Two-electron density-matrix bounds for AlH₃⁻, (7e, 7o)

The model geometry is C3v, with these bond lengths in Å: each Al–H 1.65. Angle: H1–Al–H2 111°. H is the Coulomb Hamiltonian of 7 electrons in the 7 natural orbitals of a ²A′ CASSCF/def2-SVP solution, with 5 inner orbitals (4 a′, 1 a″) kept full. This finite model is defined by its integrals in double precision, and its lower bounds say nothing about the continuum.

Orbitals (Cs labels; main atomic weights):
1 (a′): σ(Al–H); H 1s 53%, Al 3s 44%
2 (a′): σ(Al–H1); H1 1s 43%, Al 3p 35%
3 (a″): σ(Al–H2, Al–H3); H2/H3 1s 64%, Al 3p 35%
4 (a′): on Al; Al 3p 77%, Al 3s 16%
5 (a′): σ*(Al–H); H 1s 42%, Al 3s 38%
6 (a′): σ*(Al–H1); Al 3p 56%, H1 1s 22%, non-valence 10%
7 (a″): σ*(Al–H2, Al–H3); Al 3p 56%, H2/H3 1s 34%, non-valence 10%

The determinant Φ with occupations |2221000⟩ and unpaired spins up lies at −243.5433 hartree. E is H's lowest doublet eigenvalue, in millihartree (mEh) from there, and −E will be called the correlation energy. How closely does each positivity condition bound E, and what does it forbid?

Energy bounds are rounded outwards (lower ones down, upper ones up). The gaps and percentages that follow come from the printed numbers, and are rounded down where marked ≥.

⟨H⟩ is linear in the one- and two-electron density matrices (the moments), so its minimum under conditions that every state obeys is a lower bound, here certified in interval arithmetic. The minimizing moments are called the optimum. With annihilators a, occupations n = a†a and their total N, ⟨B†B⟩ ≥ 0 for any linear combination B of monomials aa (D), a†a† (Q) or a†a (G). For aaa (T1) or a†aa (T2), the three-electron terms cancel in ⟨B†B + BB†⟩ ≥ 0. With S_z = S = 1/2, the sum rules are ⟨X(N↑ − 4)⟩ = ⟨X(N↓ − 3)⟩ = ⟨XS₊⟩ = 0 for X = 1 or a†a. They fix 6 ↑↑, 12 ↑↓ and 3 ↓↓ electron pairs, and 3, 12 and 6 hole pairs. The 923 distinct moments fill blocks of these sizes.
operators | A′ | A″
D, Q, ΔS_z = 0 | 29 | 20
D, Q, ΔS_z = ±1 | 11 | 10
G, ΔS_z = 0 | 58 | 40
G, ΔS_z = ±1 | 29 | 20
T1, ΔS_z = ±1/2 | 75 | 72
T1, ΔS_z = ±3/2 | 15 | 20
T2, ΔS_z = ±1/2 | 260 | 230
T2, ΔS_z = ±3/2 | 75 | 72

H couples Φ by V = 77 mEh to a function with occupations |1121110⟩ that lies Δ = 1633 above it, so those two alone reach about Δ/2 − √(V² + Δ²/4) = −3.6. Full CI (404 ²A′ functions) gives a state Ψ with the leading weights |2221000⟩ 0.967, |1121110⟩ 0.0038, |1211101⟩ 0.0038, |2111101⟩ 0.0028, |2021020⟩ 0.0025, |2201002⟩ 0.0025 and occupations 1.985, 1.976, 1.976, 1.001, 0.028, 0.018, 0.018. Ψ proves E ≤ −40.6292 and is numerically exact, so a lower bound's gap to that is its own slack. Among cheaper upper bounds, CISD (89 functions) gives −39.72, CISDT (239 functions) gives −39.86 and CISDTQ (361 functions) gives −40.6239, with excitations counted by orbital occupations.

In the ladder, Pauli caps each spin orbital at one electron. An eigenvalue is the least value of a condition's mean square over B with coefficients of norm 1, and the last column has those below −10⁻⁵ of the next two conditions, at each optimum.
conditions | E ≥ | gap | gap over −E | seconds | eigenvalues
D | −1839 | 1798.3708 | 4426% | 1 | Q −1.5, G −3.8
D+Pauli | −1280 | 1239.3708 | 3050% | 0.4 | Q −0.99, G −2.4
DQ | −65.8 | 25.1708 | 62% | 0.6 | G −0.053, T1 −0.035
DG | −44.51 | 3.8808 | 9.6% | 0.8 | Q −0.011, T1 −0.012
DQG | −43.23 | 2.6008 | 6.4% | 0.7 | T1 −0.0038, T2 −0.0066
DQG+T1 | −40.995 | 0.3658 | 0.90% | 1.6 | T2 −0.00054
DQG+T2 | −40.6421 | 0.0129 | 0.032% | 9.3 | –
DQG+T1+T2 | −40.6420 | 0.0128 | 0.032% | 9.7 | –

D alone lets orbital 1 [σ(Al–H)] hold 3.32 electrons, and Pauli closes 31% of the D gap.

The D+Pauli optimum violates Q, for example on orbitals 1 [σ(Al–H)] and 2 [σ(Al–H1)]. For B = a†₁↑a†₂↑, B†B = (1−n₁↑)(1−n₂↑) = 1 − n₁↑ − n₂↑ + n₁↑n₂↑ has the rounded mean 0.000 in Ψ, but −0.675 in that optimum. In all, Q closes 98% of the D+Pauli gap. Imposing this inequality alone gains next to nothing. All of Q on these 2 orbitals gives E ≥ −1080, or 16% of the gain from Q.

The DQ optimum violates G, for example on orbitals 5 [σ*(Al–H)] and 7 [σ*(Al–H2, Al–H3)]. Take B₁ = a†₇↑a₅↓ and B₂ = a†₅↑a₇↓.
rounded mean of | Ψ | DQ
B₁†B₁ = n₅↓(1−n₇↑) = n₅↓ − n₅↓n₇↑ | 0.010 | −0.001
B₂†B₂ = (1−n₅↑)n₇↓ = n₇↓ − n₅↑n₇↓ | 0.005 | −0.003
B₁†B₂ = a†₅↓a₇↑a†₅↑a₇↓ = −a†₅↑a†₅↓a₇↓a₇↑ | −0.004 | −0.008
The last column's −0.003 for B₂ is already impossible, and the cross term makes it worse. For B = B₁ + B₂, ⟨B†B⟩ = −0.001 − 0.003 − 2×0.008 = −0.020, against 0.007 in Ψ. In all, G closes 90% of the DQ gap. Imposing this 2×2 block alone gives E ≥ −65.2, or 2.7% of the gain from G. All of G on these 2 orbitals gives E ≥ −64.1, or 7.5% of that gain.

The DG optimum violates Q, for example on orbitals 1 [σ(Al–H)], 2 [σ(Al–H1)], 5 [σ*(Al–H)] and 6 [σ*(Al–H1)]. Take B₁ = a†₆↑a†₆↓, B₂ = a†₅↑a†₅↓, B₃ = a†₂↑a†₂↓ and B₄ = a†₁↑a†₁↓.
rounded mean of | Ψ | DG
B₁†B₁ = (1−n₆↑)(1−n₆↓) = 1 − n₆↑ − n₆↓ + n₆↑n₆↓ | 0.9860 | 0.9856
B₂†B₂ = (1−n₅↑)(1−n₅↓) = 1 − n₅↑ − n₅↓ + n₅↑n₅↓ | 0.9786 | 0.9792
B₃†B₃ = (1−n₂↑)(1−n₂↓) = 1 − n₂↑ − n₂↓ + n₂↑n₂↓ | 0.0072 | 0.0073
B₄†B₄ = (1−n₁↑)(1−n₁↓) = 1 − n₁↑ − n₁↓ + n₁↑n₁↓ | 0.0024 | 0.0029
B₁†B₂ = a₆↓a₆↑a†₅↑a†₅↓ = a†₅↑a†₅↓a₆↓a₆↑ | 0.0040 | 0.0044
B₁†B₃ = a₆↓a₆↑a†₂↑a†₂↓ = a†₂↑a†₂↓a₆↓a₆↑ | −0.0504 | −0.0554
B₁†B₄ = a₆↓a₆↑a†₁↑a†₁↓ = a†₁↑a†₁↓a₆↓a₆↑ | −0.0222 | −0.0390
B₂†B₃ = a₅↓a₅↑a†₂↑a†₂↓ = a†₂↑a†₂↓a₅↓a₅↑ | −0.0475 | −0.0438
B₂†B₄ = a₅↓a₅↑a†₁↑a†₁↓ = a†₁↑a†₁↓a₅↓a₅↑ | −0.0357 | −0.0365
B₃†B₄ = a₂↓a₂↑a†₁↑a†₁↓ = a†₁↑a†₁↓a₂↓a₂↑ | 0.0033 | 0.0003
For B = B₁ + B₂ + 7B₃ + 10B₄, the last column gives ⟨B†B⟩ = 0.9856 + 0.9792 + 49×0.0073 + 100×0.0029 + 2×0.0044 − 14×0.0554 − 20×0.0390 − 14×0.0438 − 20×0.0365 + 140×0.0003 = −0.2355, against 0.4988 in Ψ. In all, Q closes 33% of the DG gap. Imposing this 4×4 block alone gives E ≥ −44.49, or 1.6% of the gain from Q. All of Q on these 4 orbitals gives E ≥ −44.42, or 7.0% of that gain.

The DQG optimum violates T1, for example on orbitals 1 [σ(Al–H)], 4 [on Al] and 6 [σ*(Al–H1)]. Take B₁ = a₆↓a₄↓a₁↑ and B₂ = a₆↓a₄↓a₄↑ (braces are anticommutators).
rounded mean of | Ψ | DQG
{B₁†, B₁} = n₁↑n₄↓n₆↓ + (1−n₁↑)(1−n₄↓)(1−n₆↓) = 1 − n₁↑ − n₄↓ − n₆↓ + n₁↑n₄↓ + n₁↑n₆↓ + n₄↓n₆↓ | 0.0051 | 0.0033
{B₂†, B₂} = n₄↑n₄↓n₆↓ + (1−n₄↑)(1−n₄↓)(1−n₆↓) | 0.0012 | 0.0005
{B₁†, B₂} = [n₄↓n₆↓ − (1−n₄↓)(1−n₆↓)]a†₁↑a₄↑ = −(1 − n₄↓ − n₆↓)a†₁↑a₄↑ | −0.0022 | −0.0024
In the last column the cross term's size exceeds the Cauchy–Schwarz limit √(0.0033×0.0005) = 0.0013. For B = B₁ + 2B₂, ⟨B†B + BB†⟩ = 0.0033 + 4×0.0005 − 4×0.0024 = −0.0043, against 0.0011 in Ψ. In all, T1 closes 86% of the DQG gap. Imposing this 2×2 block alone gains next to nothing. All of T1 on these 3 orbitals gains next to nothing.

The DQG optimum violates T2, for example on orbitals 1 [σ(Al–H)] and 2 [σ(Al–H1)]. Take B₁ = a†₂↓a₂↑a₁↑ and B₂ = a†₁↓a₂↑a₁↑.
rounded mean of | Ψ | DQG
{B₁†, B₁} = n₁↑n₂↑(1−n₂↓) + (1−n₁↑)(1−n₂↑)n₂↓ = n₂↓ + n₁↑n₂↑ − n₁↑n₂↓ − n₂↑n₂↓ | 0.00277 | 0.00214
{B₂†, B₂} = n₁↑(1−n₁↓)n₂↑ + (1−n₁↑)n₁↓(1−n₂↑) | 0.00314 | 0.00143
{B₁†, B₂} = −[n₁↑n₂↑ − (1−n₁↑)(1−n₂↑)]a†₁↓a₂↓ = (1 − n₁↑ − n₂↑)a†₁↓a₂↓ | 0.00233 | 0.00205
In the last column the cross term's size exceeds the Cauchy–Schwarz limit √(0.00214×0.00143) = 0.00175. For B = B₁ − B₂, ⟨B†B + BB†⟩ = 0.00214 + 0.00143 − 2×0.00205 = −0.00053, against 0.00125 in Ψ. In all, T2 closes 99.5% of the DQG gap. Imposing this 2×2 block alone gains next to nothing. All of T2 on these 2 orbitals gains next to nothing.

T2 closes 97% of the DQG+T1 gap. Its eigenvalue −0.00054 at that optimum belongs to B = 0.28 a†₁↓a₂↓a₂↑ + 0.28 a†₁↓a₃↓a₃↑ − 0.24 n₅↓a₁↑ − 0.23 a†₅↓a₆↓a₂↑ + 0.23 a†₅↓a₇↓a₃↑ + …

The optima's moments, here and above, are uncertified. In this selection, n with no arrow counts both spins, and S is an orbital's spin.
rounded mean of | Ψ | DQG+T1+T2 | DQG+T1 | DQG | DQ
n₁ | 1.985 | 1.985 | 1.985 | 1.981 | 1.978
n₂, n₃ | 1.976 | 1.976 | 1.975 | 1.975 | 1.969
n₄ | 1.001 | 1.001 | 1.001 | 1.002 | 1.007
n₅ | 0.028 | 0.028 | 0.028 | 0.028 | 0.029
n₆, n₇ | 0.018 | 0.018 | 0.018 | 0.020 | 0.024
a†₆↑a†₆↓a₂↓a₂↑ | −0.050 | −0.050 | −0.051 | −0.056 | −0.087
a†₅↑a†₅↓a₂↓a₂↑ | −0.048 | −0.047 | −0.048 | −0.052 | −0.061
a†₅↑a†₅↓a₁↓a₁↑ | −0.036 | −0.036 | −0.036 | −0.036 | −0.056
S₅·S₆ | −0.005 | −0.005 | −0.005 | −0.004 | −0.006

So −40.6420 ≤ E ≤ −40.6292. CISD provably holds at least 39.72/43.23 ≥ 91.8% of the correlation energy by DQG, and 39.72/40.6420 ≥ 97.7% by DQG+T1+T2.